Three particles on a line with contact forces, of masses 1, 2 and ∞

In the 1D continuum (ħ = 1), three particles with masses 1, 2 and ∞ have
H = p₁²/2 + p₂²/4 − δ(x₁₂) − 2δ(x₁₃) − 3δ(x₂₃).
E is the bottom of the spectrum, with particle 3 fixed. Here xᵢⱼ = xᵢ − xⱼ.

Final and intermediate bounds are rounded outwards (lower ones down, upper ones up). Percentage gaps come from the printed bounds.

1. Pairs. If the momentum k is conjugate to a separation x, the lowest level of ak² − gδ(x) is −g²/(4a). A sum of such terms is at least the sum of their minima, and repulsions can be dropped. If each particle splits its kinetic energy equally among its pairs, they get a = 3/8, 1/4, 1/8, and E ≥ −(1/(3/8) + 4/(1/4) + 9/(1/8))/4 = −68/3 ≥ −22.67.

2. Better shares. Each of these momenta is conjugate to its pair's separation, and is squared using p₃ as a name for −p₁ − p₂:
k₁₂ = 5p₁/6 − p₂/6, k₁₂² = 5p₁²/6 + p₂²/6 − 5p₃²/36
k₁₃ = p₁, k₁₃² = p₁²
k₂₃ = 0.9p₂ − p₃/10, k₂₃² = −0.09p₁² + 0.9p₂² + p₃²/10
The kinetic energy is at least 3k₁₂²/17 + 3k₁₃²/8 + 25k₂₃²/102, term by term:
p₁²: (5/6)(3/17) + 3/8 − 0.09·(25/102) = 1/2
p₂²: (1/6)(3/17) + 0.9·(25/102) = 1/4
p₃²: −(5/36)(3/17) + 0.1·(25/102) = 0
So E ≥ −(1/(3/17) + 4/(3/8) + 9/(25/102))/4 = −3979/300 ≥ −13.27.

3. Local energy. The kinks of ψ = exp(−(2/3)(|x₁₂| + 3|x₁₃| + 9|x₂₃|)) cancel every δ. With the particles in a given order, ψ decays along each gap at a rate that sums the coefficients across it. Let Q = Σ (change of rate at a particle)²/(its mass). With rates in units of 2/3, Hψ/ψ = −(2/9)Q. Up to symmetry the orders are
123: rates 4, 12; Q = 4² + 8²/2 = 48
132: rates 4, 10; Q = 4² + 10²/2 = 66
213: rates 10, 12; Q = 10²/2 + 2² = 54
By Barta's inequality the worst order, 132, gives E ≥ −(2/9)·66 = −44/3 ≥ −14.67.

4. The same ψ as a trial state. An order's weight is its relative multiplicity (1 unless marked) over the product of its rates:
Σ weights = 1/48 + 1/40 + 1/120 = 13/240 ≤ 0.054167,
Σ weights·Q = 48/48 + 66/40 + 54/120 = 3.1,
so E ≤ −(2/9)·3.1/0.054167 ≤ −12.71.

Result: −13.27 ≤ E ≤ −12.71. Relative to the trial state's total binding, 12.71, the gaps are 78.4% (equal shares), 4.4% (tuned shares) and 15.4% (local energy). Orders equivalent to 132 hold 46.2% of ψ².

The same argument bounds each pair of fragments. Their largest Q add up to one of these values, each shown for one split:
23 and 1: 9²/2 = 81/2
13 and 2: 3² = 9
12 and 3: 1² + 1²/2 = 3/2
So the break-up threshold is at least −(2/9)·(81/2) = −9, and the cluster is bound by at least 3.71.

Second case. Three particles with masses 2, 1 and ∞ have
H = p₁²/4 + p₂²/2 − 4δ(x₁₂) − δ(x₁₃) − 4δ(x₂₃).

1. Pairs. If each particle splits its kinetic energy equally among its pairs, they get a = 3/8, 1/8, 1/4, and E ≥ −(16/(3/8) + 1/(1/8) + 16/(1/4))/4 = −86/3 ≥ −28.67.

2. Better shares. Each of these momenta is conjugate to its pair's separation, and is squared using p₃ as a name for −p₁ − p₂:
k₁₂ = 0.52p₁ − 0.48p₂, k₁₂² = 0.52p₁² + 0.48p₂² − 0.2496p₃²
k₁₃ = 0.8p₁ − p₃/5, k₁₃² = 0.8p₁² − 0.16p₂² + p₃²/5
k₂₃ = 3p₂/4 − p₃/4, k₂₃² = −3p₁²/16 + 3p₂²/4 + p₃²/4
The kinetic energy is at least 0.468k₁₂² + 0.099k₁₃² + 0.388k₂₃², term by term:
p₁²: 0.52·0.468 + 0.8·0.099 − (3/16)·0.388 ≤ 1/4
p₂²: 0.48·0.468 − 0.16·0.099 + (3/4)·0.388 ≤ 1/2
p₃²: −0.2496·0.468 + 0.2·0.099 + (1/4)·0.388 ≤ 0
So E ≥ −(16/0.468 + 1/0.099 + 16/0.388)/4 ≥ −21.39.

3. Local energy. The kinks of ψ = exp(−(2/3)(4|x₁₂| + 3|x₁₃| + 6|x₂₃|)) cancel every δ. With rates in units of 2/3, Hψ/ψ = −(2/9)Q. Up to symmetry the orders are
123: rates 7, 9; Q = 7²/2 + 2² = 57/2
132: rates 7, 10; Q = 7²/2 + 10² = 249/2
213: rates 10, 9; Q = 10² + 1²/2 = 201/2
By Barta's inequality the worst order, 132, gives E ≥ −(2/9)·(249/2) = −83/3 ≥ −27.67.

4. The same ψ as a trial state.
Σ weights = 1/63 + 1/70 + 1/90 = 13/315 ≤ 0.041270,
Σ weights·Q = (57/2)/63 + (249/2)/70 + (201/2)/90 = 703/210 ≥ 3.3476,
so E ≤ −(2/9)·3.3476/0.041270 ≤ −18.02.

Result: −21.39 ≤ E ≤ −18.02. Relative to the trial state's total binding, 18.02, the gaps are 59.1% (equal shares), 18.7% (tuned shares) and 53.6% (local energy). Orders equivalent to 132 hold 34.6% of ψ², and those equivalent to 123, with the largest weight, hold 38.5%.

The same argument bounds each pair of fragments. Their largest Q add up to one of these values, each shown for one split:
23 and 1: 6² = 36
13 and 2: 3²/2 = 9/2
12 and 3: 4²/2 + 4² = 24
So the break-up threshold is at least −(2/9)·36 = −8, and the cluster is bound by at least 10.02.

Third case. Three particles with masses 2, 1 and ∞ have
H = p₁²/4 + p₂²/2 − δ(x₁₂) − 6δ(x₁₃) − 2δ(x₂₃).

1. Pairs. If each particle splits its kinetic energy equally among its pairs, they get a = 3/8, 1/8, 1/4, and E ≥ −(1/(3/8) + 36/(1/8) + 4/(1/4))/4 = −230/3 ≥ −76.67.

2. Better shares. Each of these momenta is conjugate to its pair's separation, and is squared using p₃ as a name for −p₁ − p₂:
k₁₂ = p₁/20 − 0.95p₂, k₁₂² = p₁²/20 + 0.95p₂² − 0.0475p₃²
k₁₃ = p₁, k₁₃² = p₁²
k₂₃ = 0.98p₂ − p₃/50, k₂₃² = −0.0196p₁² + 0.98p₂² + p₃²/50
The kinetic energy is at least 0.154k₁₂² + 0.249k₁₃² + 0.36k₂₃², term by term:
p₁²: 0.05·0.154 + 0.249 − 0.0196·0.36 ≤ 1/4
p₂²: 0.95·0.154 + 0.98·0.36 ≤ 1/2
p₃²: −0.0475·0.154 + 0.02·0.36 ≤ 0
So E ≥ −(1/0.154 + 36/0.249 + 4/0.36)/4 ≥ −40.55.

3. Local energy. The kinks of ψ = exp(−(2/3)(|x₁₂| + 18|x₁₃| + 3|x₂₃|)) cancel every δ. With rates in units of 2/3, Hψ/ψ = −(2/9)Q. Up to symmetry the orders are
123: rates 19, 21; Q = 19²/2 + 2² = 369/2
132: rates 19, 4; Q = 19²/2 + 4² = 393/2
213: rates 4, 21; Q = 4² + 17²/2 = 321/2
By Barta's inequality the worst order, 132, gives E ≥ −(2/9)·(393/2) = −131/3 ≥ −43.67.

4. The same ψ as a trial state.
Σ weights = 1/399 + 1/76 + 1/84 = 11/399 ≤ 0.027569,
Σ weights·Q = (369/2)/399 + (393/2)/76 + (321/2)/84 = 1319/266 ≥ 4.9586,
so E ≤ −(2/9)·4.9586/0.027569 ≤ −39.96.

Result: −40.55 ≤ E ≤ −39.96. Relative to the trial state's total binding, 39.96, the gaps are 91.9% (equal shares), 1.5% (tuned shares) and 9.3% (local energy). Orders equivalent to 132 hold 47.7% of ψ².

The same argument bounds each pair of fragments. Their largest Q add up to one of these values, each shown for one split:
23 and 1: 3² = 9
13 and 2: 18²/2 = 162
12 and 3: 1²/2 + 1² = 3/2
So the break-up threshold is at least −(2/9)·162 = −36, and the cluster is bound by at least 3.96.